Five protons and five neutrons in the 0g9/2 shell with an attraction in J = 1 pairs alone: bounds on the lowest T = 0 level

Five protons and five neutrons occupy one j = 9/2 orbit, a finite basis of 20 states. In MeV,
H = −n₁,
where n_J counts the pairs of angular momentum J = 0, …, 9 (isospin 1 for even J, 0 for odd). The lowest level thus has as many J = 1 pairs as its quantum numbers permit. Bound E, the lowest of the 1,064 levels with isospin T = 0 and any total spin I.

Bounds are rounded outwards (lower ones down, upper ones up). Gaps and percentages come from the printed numbers.

⟨H⟩ depends only on the mean n_J ≥ 0, so minimizing it under any conditions that every state obeys bounds E from below. There are 10·9/2 = 45 pairs, so E ≥ 45·(−1) = −45. Written as a sum over pairs, T² fixes Y = n₀ + n₂ + n₄ + n₆ + n₈ at T(T + 1)/2 + 3·10·8/8 = 30. These sum rules give −15.00, at n₀ = 30 and n₁ = 15.

The square of the rank-k multipole operator (k = 1, …, 9) can't be negative. Recoupled into pairs, it is G_k = 10 + 2 Σ R_k(J) n_J ≥ 0, with R_k(J) = −10(−1)^J{9/2 9/2 J; 9/2 9/2 k} (a 6j symbol). The isovector one (k ≥ 1) is G′_k = 30 + 2 (Σ_(J even) − 3 Σ_(J odd)) R_k(J) n_J ≥ 0. The SO(5) quasi-spin Casimir gives n₀ = [(10 − v)(16 − v)/4 + t(t + 1)]/10 at seniority v and reduced isospin t. State counting allows (v, t) = (2, 0), (4, 1), (6, 2), (6, 0), (8, 1) and (10, 0), with n₀ = 14/5, 2, 8/5, 1, 3/5 and 0, so n₀ ≤ 14/5.

Of these 19 inequalities the minimum violates eight. Each step imposes the violated one that raises the bound most. Only the closest runners-up are named, and bounds come from the unrounded minima.
1. G′₉ = 30 − (92378 n₀ + 226746 n₁ + 50388 n₂ + 81396 n₃ + 11628 n₄ + 11628 n₅ + 969 n₆ + 513 n₇ + 19 n₈ + 3 n₉)/46189 is −104 there. Imposing G′₉ ≥ 0 gives E ≥ −6.11, at n₁ ≈ 6.11, n₈ = 30 and n₉ ≈ 8.89. In its place, G₁ (which was −79) would give no gain, G₃ (which was −73) would give no gain and G₅ (which was −62) would give no gain.
2. G₃ = 10 − (6006 n₀ + 4550 n₁ + 2093 n₂ − 555 n₃ − 2429 n₄ − 2709 n₅ − 1120 n₆ + 1568 n₇ + 2940 n₈ − 1764 n₉)/3003 is −23.4 there. Imposing G₃ ≥ 0 gives E ≥ −6.04, at n₁ ≈ 6.036, n₆ ≈ 17.198, n₈ ≈ 12.802 and n₉ ≈ 8.964. In its place, G′₄ (which was −25) would give −6.05, G₅ (which was −8.3) would give −6.07 and G₄ (which was −6.5) would give −6.10.
3. G₆ = 10 + (858 n₀ + 130 n₁ − 416 n₂ − 160 n₃ + 328 n₄ + 104 n₅ − 365 n₆ + 247 n₇ − 75 n₈ + 9 n₉)/429 is −4.85 there. Imposing G₆ ≥ 0 gives E ≥ −5.92, at n₁ ≈ 5.92, n₄ ≈ 2.60, n₆ ≈ 13.58, n₈ ≈ 13.82 and n₉ ≈ 9.08. In its place, G′₂ (which was −52) would give −5.96.
4. G′₂ = 30 + (66 n₀ − 174 n₁ + 43 n₂ − 69 n₃ + n₄ + 57 n₅ − 32 n₆ + 96 n₇ − 12 n₈ − 108 n₉)/33 is −49.0 there. Imposing G′₂ ≥ 0 gives E ≥ −5.88, at n₁ ≈ 5.87, n₄ ≈ 2.58, n₆ ≈ 20.60, n₇ ≈ 8.61, n₈ ≈ 6.83 and n₉ ≈ 0.522. In its place, G₅ (which was −3.7) would give −5.90.
5. G₂ = 10 + (66 n₀ + 58 n₁ + 43 n₂ + 23 n₃ + n₄ − 19 n₅ − 32 n₆ − 32 n₇ − 12 n₈ + 36 n₉)/33 is −9.8 there. Imposing G₂ ≥ 0 gives E ≥ −5.64, at n₁ ≈ 5.63, n₄ ≈ 8.03, n₆ ≈ 11.97, n₇ ≈ 7.34, n₈ ≈ 10.00 and n₉ ≈ 2.03. In its place, G₁ (which was −1.3) would give −5.69.
6. G′₄ = 30 + (2574 n₀ − 4602 n₁ + 39 n₂ + 3123 n₃ − 1051 n₄ + 153 n₅ + 984 n₆ − 1992 n₇ − 1116 n₈ − 972 n₉)/1287 is −9.10 there. Imposing G′₄ ≥ 0 gives E ≥ −5.43, at n₁ ≈ 5.43, n₄ ≈ 3.93, n₅ ≈ 8.60, n₆ = 819/88, n₇ ≈ 0.317, n₈ ≈ 16.76 and n₉ ≈ 0.659. In its place, G₈ (which was −3.9) would give −5.53.
7. G₅ = 10 − (858 n₀ + 338 n₁ − 247 n₂ − 387 n₃ − 17 n₄ + 339 n₅ + 104 n₆ − 376 n₇ + 204 n₈ − 36 n₉)/429 is −10.8 there. Imposing G₅ ≥ 0 gives E ≥ −5.35, at n₁ ≈ 5.348, n₂ ≈ 1.424, n₄ ≈ 4.180, n₅ ≈ 3.196, n₆ ≈ 13.383, n₇ ≈ 4.660, n₈ ≈ 11.013 and n₉ ≈ 1.796. In its place, G′₇ (which was −5.2) would give −5.39.
8. G₁ = 10 − (198 n₀ + 190 n₁ + 174 n₂ + 150 n₃ + 118 n₄ + 78 n₅ + 30 n₆ − 26 n₇ − 90 n₈ − 162 n₉)/99 is −0.15 there. Imposing G₁ ≥ 0 gives E ≥ −5.33, at n₁ ≈ 5.33, n₂ = 140/99, n₄ ≈ 4.18, n₅ = 83/26, n₆ ≈ 13.35, n₇ ≈ 4.66, n₈ ≈ 11.05 and n₉ ≈ 1.82.
Now all 19 hold, and G′₉ and G₆ are no longer tight. The linear program's multipliers give a certificate, in which no term after the first is negative in this sector. Using Σ n_J = 45,
H = −1055/198 + (5/99) n₀ + (13/63) n₃ + (247/2160) G₃ + (11/144) G′₂ + (5/72) G₂ + (13/240) G′₄ + (13/432) G₅ + (2/15) G₁ + (8/45) (Y − 30) ≥ −1055/198.
Leaving out one group at a time, the linear program falls to −6.90 without the G′_k, to −5.69 without the even-rank G_k and to −5.43 without the odd-rank G_k, and can spare seniority.

Trial states in this sector bound E from above. The best T = 0 vector in 3,656 determinants (0.1 s), with n_J ≈ 0.34, 3.24, 2.68, 1.87, 5.89, 2.69, 9.26, 3.60, 11.83, 3.61, gives E ≤ −3.23. The best vector's excess of 2.10 MeV over −5.33 comes from the certificate's terms (multiplier times value in the unrounded state), led by (5/72)·6.96 for G₂ (23%), (13/240)·7.77 for G′₄ (20%), (13/63)·1.87 for n₃ (18%), (11/144)·3.40 for G′₂ (12%) and (247/2160)·2.20 for G₃ (12%).

For O of the form a†a†a† (T1) or a†a†a (T2), the three-body terms of O†O + OO† ≥ 0 cancel, which leaves 49 matrix conditions on the n_J, of size ≤ 10. Step 8 violates 33, above all T2 at rank 11/2 and isospin 1/2. That one implies 44 n₀ − 28 n₁ + 35 n₂ + 113 n₃ + 14 n₄ − 2 n₅ − 15 n₆ − 14 n₇ − 7 n₈ + 35 n₉ ≥ 0, where step 8 has −327, and this cut alone gives −4.65. With all 49, a minimum (uncertified) has n_J ≈ 0.13, 3.71, 2.06, 2.09, 5.56, 2.94, 9.98, 3.83, 12.28, 2.42.
conditions | E ≥ | gap | time
sum rules | −15.00 | 488% | <1 ms
linear program | −5.33 | 87% | 2 ms
+ T1 | −4.54 | 54% | 20 ms
+ T2 | −3.71 | 20% | 50 ms
Gaps to the upper bound are shares of the 2.41 MeV of binding below −0.82, the mean energy of all T = 0 states. So −3.71 ≤ E ≤ −3.23 MeV, with the lower bound from the T2 row, whose own certificate isn't printed.

At fixed I, Σ J(J + 1) n_J is fixed too, and each spin gets its own two lower bounds and upper bound. Here are eight of them.
I | levels | linear program | + T1, T2 | E ≤
0 | 2 | −5.30 | −3.57 | −1.01
1 | 36 | −5.32 | −3.71 | −2.59
2 | 39 | −5.30 | −3.70 | −2.37
3 | 67 | −5.27 | −3.67 | −2.79
4 | 66 | −5.23 | −3.64 | −2.66
5 | 90 | −5.17 | −3.59 | −3.23
6 | 80 | −5.11 | −3.53 | −2.52
7 | 95 | −5.03 | −3.46 | −2.63
The lowest T = 0 level lies at or below −3.23. Run on all 25 possible spins, listed or not, the linear program leaves I ≤ 19 for it, the least bound among the rest being −3.07 at I = 20. Adding T1 and T2 leaves I ≤ 9, the least bound among the rest being −3.17 at I = 10.